Enclosing the natural occupation numbers of triplet BeC

BeC has a bond of 1.67 Å, with z pointing from Be to C. Ĥ is the Coulomb Hamiltonian of 6 electrons (4 more are frozen) in 8 orbitals: 3σ² 4σ² 1π² of Hartree–Fock (ROHF) in cc-pVTZ, and the 4 virtual combinations closest to the ANO-RCC-MB space. Its rounded integrals define a finite-basis problem, not the continuum one. Energies are in mEh, with totals counted from E(ROHF) = −52.269 Eh. The spin-averaged Fock levels are 3σ −729 (72% on C), 4σ −317 (61% on C), 1π −117 (81% on C), 5σ −4 (71% on Be), 2π 174 (81% on Be) and 6σ 493 (62% on Be). Percentages are uncertified weights of orbitals on atoms and, below, of vectors in excitations i → a of the ROHF determinant (only the largest are listed).

ψ is the lowest of 384 ³A₂ states (in C₂v), and n₁ ≥ … ≥ n₈ are the eigenvalues of its spin-summed one-electron density matrix. Given sharp floors L under its energy and β under the next level, bound them from the energies E and occupations of trial states φ: Ritz vectors in the Hartree–Fock determinant's Krylov spaces. Bounds are rounded outwards. Widths are taken from the printed bounds; other table entries, intermediate steps and diagnostics use unrounded values.

As an exception, sums of occupations come from their rounded bounds. The margin (±) from Weyl's inequality is rounded up.

The second ³A₂ level (73% 4σ → 5σ), rounded down, is β = −29. A verified Cholesky factorization of Ĥ − β plus a rank-one term proves that only ψ lies below it (this step needs the whole matrix, and is not timed below). A converged Temple bound gives L ≈ −103.534. By Eckart, the angle between φ and ψ has sin²θ ≤ (E − L)/(β − L). Half of any orbital's occupation is a probability, sin²α, and no measurement separates two states by more than their angle, so α moves by at most θ. By min–max this holds for each n_k.

Krylov 6 lies 7.1903 above L, so θ ≤ arcsin √(7.1903/74.534) ≈ 0.3159. Its n₅ = 0.2263 has α = 0.3431, so ψ's lies between 2 sin²(0.3431 − θ) and 2 sin²(0.3431 + θ), in [0.001, 0.750]. Its n₂ = 1.7429 has α = 1.2041, so ψ's lies between 2 sin²(1.2041 − θ) and 2 sin²(1.2041 + θ), in [1.204, 1.995]. Weyl's inequality with the trace distance gives only n₅ = 0.2263 ± 0.622, which does not even prove it positive. The last column divides by the uncertified true n₅ = 0.381.
φ | dimension | ms to find φ | E − L | θ ≤ | true θ (uncertified) | n₂ of φ | of ψ | n₅ of φ | of ψ | width/n₅
ROHF | 1 | <0.1 | 104 | no bound | – | – | – | – | – | –
Krylov 2 | 2 | 1 | 41.0 | 0.837 | 0.47 | 1.9448 | [0.578, 2] | 0.0520 | [0, 1.413] | 3.7
Krylov 4 | 4 | 2 | 15.0 | 0.466 | 0.36 | 1.8240 | [1.036, 2] | 0.1469 | [0, 0.910] | 2.4
Krylov 6 | 6 | 2 | 7.19 | 0.316 | 0.28 | 1.7429 | [1.204, 1.995] | 0.2263 | [0.001, 0.750] | 2.0
Krylov 8 | 8 | 2 | 3.44 | 0.217 | 0.19 | 1.6837 | [1.314, 1.927] | 0.2989 | [0.064, 0.663] | 1.6
Krylov 12 | 12 | 3 | 0.285 | 0.0620 | 0.034 | 1.6066 | [1.503, 1.701] | 0.3761 | [0.284, 0.478] | 0.51
Krylov 16 | 16 | 4 | 0.0110 | 0.0122 | 0.0072 | 1.6006 | [1.580, 1.620] | 0.3820 | [0.363, 0.402] | 0.10

With Krylov 16's θ ≤ 0.0122:
occupation | φ's natural orbital | in φ | α | in ψ
n₁ | 99% 3σ | 1.9745 | 1.4576 | [1.968, 1.980]
n₂ | 99% 4σ | 1.6006 | 1.1075 | [1.580, 1.620]
n₃, n₄ | 100% 1π | 0.9843 | 0.7776 | [0.960, 1.009]
n₅ | 99% 5σ | 0.3820 | 0.4523 | [0.363, 0.402]
n₆, n₇ | 100% 2π | 0.0290 | 0.1207 | [0.023, 0.036]
n₈ | 99% 6σ | 0.0163 | 0.0903 | [0.0121, 0.0210]

The weak occupations, from n₅ on, add up to [0.421, 0.495], while 6 less the others gives [0.38, 0.54]. Between 0.02 and 1.98, a common rule for choosing active orbitals, lie n₂ to n₇, and n₁ and n₈ remain undecided. Lowering L by 0.1 would widen n₅ to [0.323, 0.445], by 1 to [0.217, 0.580] and by 10 to [0.020, 1.037].

Varying Be–C, with new orbitals, Krylov 16 gives:
Be–C | E − L | β − L | θ ≤ | n₂ of φ | of ψ | n₅ of φ | of ψ
1.50 Å | 0.0652 | 69 | 0.0308 | 1.5913 (4σ) | [1.540, 1.640] | 0.3951 (5σ) | [0.347, 0.446]
1.67 Å | 0.0110 | 75 | 0.0122 | 1.6006 (4σ) | [1.580, 1.620] | 0.3820 (5σ) | [0.363, 0.402]
2.00 Å | 0.0181 | 82 | 0.0149 | 1.6392 (4σ) | [1.616, 1.662] | 0.3275 (5σ) | [0.305, 0.350]
2.30 Å | 0.00531 | 88 | 0.00779 | 1.7027 (4σ) | [1.691, 1.714] | 0.2357 (5σ) | [0.225, 0.246]
2.70 Å | 0.000670 | 94 | 0.00268 | 1.7799 (4σ) | [1.7765, 1.7832] | 0.1178 (5σ) | [0.1153, 0.1204]